A ring of 15 squares around 1/3 of a flux quantum

· · · A ·
B C D E F
G ○ ○ ○ H
I J K L M
N · · O ·

A flux f = 1/3 threads the hole ○, and the lettered unit squares are field-free, with Neumann walls. Bound the lowest eigenvalue λ₁ of the continuum magnetic Laplacian.

Bounds, including those on the difference between two levels, are rounded outwards (lower ones down, upper ones up). Gaps and that difference come from the printed bounds.

For an upper bound, let ψ have constant modulus, and let its phase change only across the strips from the hole to the outside: C, D, G, H, J and K of length 1; AE and LO of length 2. They add like resistors, to Σ1/length = 7, so λ₁ ≤ (2π/3)²/(15×7) ≤ 0.0418.

From below, split ψ into its means on the squares and a remainder, which costs at least π². That gives 1/λ₁ ≤ 1/a + 1/π², where a is the lowest level of the squares' graph Laplacian, with the phase 2π/3 on IJ. Less 0.0241, that matrix has these Gaussian pivots:

square | neighbours | diagonal | pivot
A | E | 0.9759 | 0.976
B | C G | 1.9759 | 1.976
C | B D | 1.9759 | 1.470
D | C E | 1.9759 | 1.296
E | A D F | 2.9759 | 1.179
F | E H | 1.9759 | 1.128
G | B I | 1.9759 | 1.099
H | F M | 1.9759 | 1.053
I | G J N | 2.9759 | 2.035
J | I K | 1.9759 | 1.484
K | J L | 1.9759 | 1.302
L | K M O | 2.9759 | 2.208
M | H L | 1.9759 | 0.570
N | I | 0.9759 | 0.181
O | L | 0.9759 | 0.00050

All 15 are positive, so a > 0.0241 and λ₁ ≥ 0.0240. On Crouzeix–Raviart triangles of diameter h:

h | edges | Liu's bound | linear Ritz | gap/Ritz | time
1 | 105 | 0.0263 | 0.0327 | 20% | 9 ms
1/2 | 390 | 0.0279 | 0.0305 | 8.5% | 20 ms
1/4 | 1500 | 0.0286 | 0.0297 | 3.7% | 30 ms
1/8 | 5880 | 0.02896 | 0.02937 | 1.4% | 0.1 s

Given Liu's bound on a higher level, Lehmann–Goerisch with quartic elements encloses two.

f | graph bound | given | λ₁ | λ₂ | strips' bound
1/12 | 0.00151 | λ₃ ≥ 0.285 | 0.001836 to 0.001837 | 0.2057 to 0.2058 | π²/3780 ≤ 0.00262
1/6 | 0.00606 | λ₃ ≥ 0.32 | 0.007334 to 0.007336 | 0.1739 to 0.1740 | π²/945 ≤ 0.0105
1/4 | 0.0135 | λ₃ ≥ 0.356 | 0.01646 to 0.01647 | 0.1429 to 0.1430 | π²/420 ≤ 0.0235
1/3 | 0.0240 | λ₃ ≥ 0.388 | 0.02915 to 0.02917 | 0.1141 to 0.1142 | 4π²/945 ≤ 0.0418
5/12 | 0.0372 | λ₃ ≥ 0.413 | 0.04529 to 0.04530 | 0.08829 to 0.08831 | 5π²/756 ≤ 0.0653
1/2 | 0.0515 | λ₃ ≥ 0.422 | 0.062121 to 0.062125 | 0.068204 to 0.068208 | π²/105 ≤ 0.0940

At f = 1/2 they avoid crossing by 0.00607 to 0.00609, and the lower quartic state has these probabilities, in percent and uncertified:

   ·    ·    ·  4.0    ·
 0.9  0.1  1.1  3.9  6.5
 3.1    ○    ○    ○  9.2
 6.3  8.6 11.2 12.4 11.7
 7.6    ·    · 13.4    ·